Barta bounds for the 5fφ level of ClC²²⁺ at R = 0.8

An electron in ℝ³ has H = −½Δ − 17/r_A − 6/r_B in atomic units, with A and B fixed 0.8 apart. With ξ = (r_A+r_B)/0.8 and η = (r_B−r_A)/0.8, 5fφ is ρ³e^(3iφ)f(ξ)g(η), in cylindrical ρ and φ, where f has one node and g has no node. We enclose its energy E without any integral.

Bounds are rounded outwards (lower ones down, upper ones up). Gaps come from the printed bounds.

For E = −(25/8)p², 2r_Ar_B(H−E) acts on fg as the sum of
X = −(ξ²−1)∂² − 8ξ∂ + p²(ξ²−1) − 18.4ξ and Y = −(1−η²)∂² + 8η∂ + p²(1−η²) − 8.8η.
X's second eigenvalue α and Y's lowest β grow with p and cancel at 5fφ, so α + β ≥ 0 at some p proves E ≥ −(25/8)p². Barta's inequality, applied between the nodes, keeps them within the ranges of Xf/f and Yg/g for trial functions with the right numbers of nodes. These ratios have poles unless Xf and Yg vanish at the nodes.

From below, take p = 1.743, t = (ξ−1)/(ξ+1) in [0,1), and f = (ξ+1)^(1.28) e^(−1.743ξ)h(t). Then Xf/f has the term (3.486×5.28 − 18.4)ξ ≥ 0.00608, and the rest is −9.5821 − 5.4784t − [t(1−t)²h″ + (4 − 6.412t − 4.56t²)h′]/h. Put h = (t−0.47)exp(∫v dt) with v ≈ 0.0793, which makes Xf vanish at 0.47. That makes the rest
−1.3887 − 0.1734t + 0.2156t² − 0.0063t³,
whose turning and end values are −1.3887 at t = 0, −1.4240 at 0.41 and −1.3527 at 1. Adding the ξ term's 0.00608, α ≥ −1.418.
Put g = exp(∫v dη) with v = 1.1 + 0.2η. Then Yg/g = 3.0380 − 8.8η − 3.0380η² − (1−η²)(1.41 + 0.44η + 0.04η²) + 8η(1.1 + 0.2η)
= 1.6280 − 0.44η − 0.0680η² + 0.44η³ + 0.04η⁴,
whose turning and end values are 1.6000 at η = −1, 1.7799 at −0.54, 1.4397 at 0.61 and 1.6000 at 1. So β ≥ 1.439, α + β ≥ 0.021, and E ≥ −(25/8)(1.743)² ≥ −9.494. Here and below, coefficients are shown rounded, but each step and value uses the exact ones.

From above, take p = 1.73, and f = (ξ+1)^(1.31) e^(−1.73ξ)h(t). Then Xf/f has the term (3.46×5.31 − 18.4)ξ ≤ −0.0274, and the rest is −9.7726 − 5.6461t − [t(1−t)²h″ + (4 − 6.3t − 4.62t²)h′]/h. Put h = (t−0.474)exp(∫v dt) with v = ℓ + (t−0.474)(−0.02), where ℓ ≈ 0.0923 has the least degree that makes Xf vanish at 0.474. That makes the rest
−1.7408 + 0.0262t + 0.0643t² − 0.0513t³ + 0.0049t⁴ − 0.0004t⁵,
which runs from −1.7408 at t = 0 to −1.6971 at 1. Adding the ξ term's −0.0274, α ≤ −1.724.
Put g = exp(∫v dη) with v = 1.15 + 0.14η. Then Yg/g = 2.9929 − 8.8η − 2.9929η² − (1−η²)(1.4625 + 0.322η + 0.0196η²) + 8η(1.15 + 0.14η)
= 1.5304 + 0.078η − 0.43η² + 0.322η³ + 0.0196η⁴,
whose turning and end values are 0.7200 at η = −1, 1.5342 at 0.10, 1.4890 at 0.74 and 1.5200 at 1. So β ≤ 1.535, α + β ≤ −0.189, and E ≤ −(25/8)(1.73)² ≤ −9.352.

At p = 1.743, α's floor −1.418 becomes −4.37 with the node 0.47 at 0.46 and −3.23 with the node 0.47 at 0.48. At p = 1.743, β's floor 1.439 becomes −7.20 without the coefficient 1.1 and 0.00 without the coefficient 0.2. Without (ξ+1)^(1.28), Xf/f would fall like −4.456ξ and give no bound.

Tuning p, the nodes and the polynomials in the two exponents, of the listed degrees in t and η, gives these bounds on E. It starts from a fit to the finite-difference results below. The slack is how far the floors lie under α and β at the true p.
degrees | lower | upper | gap/(−E) | slack under α, β | time
1, 0 | −14.3 | −7.2 | 75% | 0.007, 10 | 80 ms
1, 1 | −10.02 | −9.38 | 6.8% | 0.007, 2 | 80 ms
2, 2 | −9.463 | −9.438 | 0.26% | 0.0005, 0.05 | 90 ms
2, 3 | −9.4487 | −9.4465 | 0.023% | 0.0005, 0.005 | 70 ms
3, 4 | −9.447051 | −9.447023 | 0.00030% | 3×10⁻⁶, 1×10⁻⁵ | 90 ms

Finite differences, uncertified, give E ≈ −9.44705 and α = −β ≈ −1.532, with f vanishing at t ≈ 0.471. At degree 2, the best Yg/g touches its floor at −1.00 (weight 0.08) and 0.35 (weight 0.92), the weights being the Lagrange multipliers of the search for the highest floor. As a distribution these have ⟨η⟩ = 0.24 and ⟨η²⟩ = 0.19, against the true 0.25 and 0.16.